A Delsarte–Yudin test of the axes through an eigenspace embedding of the dual polar graph of Sp(6, 2) as a ground state of 1/r² on ℝP⁸³

N = 135 undirected axes in ℝ⁸⁴ act as classical particles. Two at an angle θ have the distance r = sin θ. The energy E sums 1/r² over all 9045 pairs, and E₀ is its minimum. The candidate is the axes through the vertices of the dual polar graph of Sp(6, 2), which is distance-regular with intersection array {14, 12, 8; 1, 3, 7}, projected on the eigenspace −1 of its adjacency matrix and normalized.

Bounds are rounded outwards (lower ones down, upper ones up). Unlike other decimals, differences from a bound (also as percentages) use its printed value.

A vertex has 14, 56, 64 others at graph distances 1, 2, 3. The eigenvalue equation for the inner products t_i at distance i reads 14t₁ = −1, 1 + t₁ + 12t₂ = −t₁, 3t₁ + 3t₂ + 8t₃ = −t₂, so they are −1/14, −1/14, 1/16. Their squares sum to 45/28 over all vertices, which confirms the dimension 135/(45/28) = 84. For axes these inner products are squared.

With t = cos²θ, a pair has f(t) = 1/(1 − t). The zonal polynomials of ℝP⁸³ are P₁ = (84t − 1)/83, P₂ = (7568t² − 516t + 3)/7055, P₃ = (48576t³ − 7920t² + 264t − 1)/40919, … Decimals are calculated from unrounded values, and then rounded.
t | partners n | f | P₁ | P₂ | P₃
1/256 | 64 | 256/255 | −43/5312 | 53/339968 | −2.1189×10⁻⁶
1/196 | 70 | 196/195 | −4/581 | 271/3387811 | 3.5980×10⁻⁶
So E/N = ½ Σ n f = 74372/1105. The candidate's structure factors S_k = 1 + Σ n P_k are S₁ = 0, S₂ = 1.0156, S₃ = 1.0001, so it's a 1-design. Any configuration's S_k are sums of squares, and for h = Σ c_k P_k,
2E/N = 135c₀ − h(1) + Σ n (f − h) + Σ_(k≥1) c_k S_k.
A bound needs h ≤ f and c₁, c₂, … ≥ 0.

Interpolating f at its own 1/256, 1/256, 1/196, 1/196 gives Newton coefficients 256/255, 65536/65025, 1.013027021, 1.018222032, and h = 1.012344023 + 1.061173932 P₁ + 1.086861169 P₂ + 0.8577204238 P₃. It proves E₀/N ≥ 66.3241, and misses the candidate by (c₂S₂ + c₃S₃)/2 ≈ 0.981.

With S₁ = 0 the 134 partners have the mean t = 17/3752, so Jensen's inequality suggests a tangent nearby. At t = 2/441, f = 441/439 and f′ = 194481/192721, so the tangent is h = 780129/770884 + (768663/770884) P₁. The slack f − h = (194481/192721)(t − 2/441)²/(1 − t) is nonnegative on [0, 1). Hence E₀/N ≥ (135c₀ − h(1))/2 = (135 × 780129/770884 − 882/439)/2, and
67.3049531 ≤ E₀/N ≤ 67.3049774.

These bounds differ by 2.43×10⁻⁵, which is 0.0047% of the 0.522 saved over random positions. Of the slack, 52.9% comes from t = 1/256 and 47.1% from t = 1/196.